Is Seidl's plan optimal for three electrons with a softened Coulomb repulsion?

On a continuous line, the unit cells from x = 0 to 10 have constant densities ρ = A 0.4, B 0.45, C 0.3, D 0.15, E 0.1, F 0.25, G 0.4, H 0.45, J 0.35, K 0.15. Pairs at distance d repel with w = 1/√(d² + 4). V is the least mean repulsion of any plan, a joint distribution of the 3 positions with density ρ.

Bounds on V are rounded outwards (lower ones down, upper ones up), and percentages come from the printed numbers. Numbers after “at least” are rounded down, and those after “within” up, as is the constant κ.

With ∫xρ = 14.35 and ∫x²ρ = 95.700, the mean d² of a pair is at most (95.700 − 205.923/3) ≈ 27.06, which would need a fixed centre of mass. As w is falling and convex in d², V ≥ 0.538.

The running totals of ρ are 0.4, 0.85, 1.15, 1.3, 1.4, 1.65, 2.05, 2.5, 2.85, 3. Seidl's plan puts particles where they reach t, t + 1 and t + 2, for t uniform in (0, 1), moving linearly through
t | positions | repulsion, at the unrounded positions
0 | 0, 2.5, 6.88 | 0.660
0.05 | 0.13, 2.67, 7 | 0.658
0.15 | 0.38, 3, 7.22 | 0.657
0.3 | 0.75, 4, 7.56 | 0.648
0.4 | 1, 5, 7.78 | 0.657
0.5 | 1.22, 5.4, 8 | 0.662
0.65 | 1.56, 6, 8.43 | 0.663
0.85 | 2, 6.5, 9 | 0.653
1 | 2.5, 6.88, 10 | 0.606
Integrating over t gives V ≤ 0.6526712. The plan would be optimal if w were convex in d, but w is concave below d ≈ 1.41. The tangent at d = 2.55 stays under w down to 0, and using it on that stretch makes w convex and gives V ≥ 0.6526442. The two differ because neighbours come within 2.43.

A plan on cell centres becomes a continuous one, with the same distances, when all particles slide together across their cells. This one gives V ≤ 0.6644:
probability | cells | d | repulsion, rounded
0.05 | ACG | 2, 6, 4 | 0.35355 + 0.15811 + 0.22361 = 0.73527
0.1 | ACH | 2, 7, 5 | 0.35355 + 0.13736 + 0.18570 = 0.67661
0.15 | ADH | 3, 7, 4 | 0.27735 + 0.13736 + 0.22361 = 0.63832
0.1 | AEH | 4, 7, 3 | 0.22361 + 0.13736 + 0.27735 = 0.63832
0.1 | BFH | 4, 6, 2 | 0.22361 + 0.15811 + 0.35355 = 0.73527
0.15 | BFJ | 4, 7, 3 | 0.22361 + 0.13736 + 0.27735 = 0.63832
0.2 | BGJ | 5, 7, 2 | 0.18570 + 0.13736 + 0.35355 = 0.67661
0.15 | CGK | 4, 7, 3 | 0.22361 + 0.13736 + 0.27735 = 0.63832

For a lower bound, take any plan and round each coordinate up or down at random, independently and without bias, to a mesh of spacing h. That adds a variance of h²/6 on average, so if w″ ≤ κ the repulsion rises by at most κh²/6 for each pair, or κh²/2 in all. Here w″ peaks at d² = 6, and κ = 0.0253 suffices. Whatever the plan, each cell's weight goes equally to its ends, giving node occupations m. So for any potential u on the nodes, the rounded plan costs at least the mesh bound, Σmu + min(repulsion − Σu), minimized over all their configurations. For h = 1, with an optimal u rounded:
x = 0, 1, 2, 3, 4, 5, 6, 7, 8, 9, 10: m = 0.2, 0.425, 0.375, 0.225, 0.125, 0.175, 0.325, 0.425, 0.4, 0.25, 0.075; u = 0.0923, 0.1893, 0.2479, 0.2096, 0.1872, 0.1872, 0.2255, 0.2637, 0.1893, 0.0923, 0
Rounded down, Σmu is 0.57935 and the minimum is 0.07250, with particles at 1, 6 and 8.

Finer meshes, with upper bounds from sliding plans across cells of side h (the best of which stands for V in gap/V), give
h | nodes | mesh bound | κh²/2, rounded up | V ≥ | V ≤ | gap/V | time
1 | 11 | 0.6518 | 0.0127 | 0.6391 | 0.6644 | 3.9% | 0.01 s
1/2 | 21 | 0.6529 | 0.0032 | 0.6497 | 0.6547 | 0.77% | 0.01 s
1/4 | 41 | 0.65257 | 0.00080 | 0.65177 | 0.65325 | 0.23% | 0.02 s
1/8 | 81 | 0.652713 | 0.000198 | 0.652515 | 0.652758 | 0.037% | 0.07 s
1/16 | 161 | 0.652681 | 0.000050 | 0.652631 | 0.652693 | 0.0095% | 0.3 s
1/32 | 321 | 0.6526737 | 0.0000124 | 0.6526613 | 0.6526767 | 0.0024% | 2 s

The best of these bounds are 0.6526613 ≤ V ≤ 0.6526712, so Seidl's plan is within 0.0016%, but not proved optimal. Changing the range in w = 1/√(d² + s), and taking the better of the mesh h = 1/16 and the bounds from Seidl's plan:
s | V ≥ | V ≤ | Seidl's plan | which is
0.25 | 0.7484 | 0.7485 | 0.7485 | optimal, as the tangent at d = 0.64 leaves w unchanged at all its distances
1 | 0.7248 | 0.7249 | 0.7249 | optimal, as the tangent at d = 1.28 leaves w unchanged at all its distances
9 | 0.574185 | 0.574212 | 0.574508 | too high by at least 0.051%
36 | 0.39360 | 0.39362 | 0.39766 | too high by at least 1.0%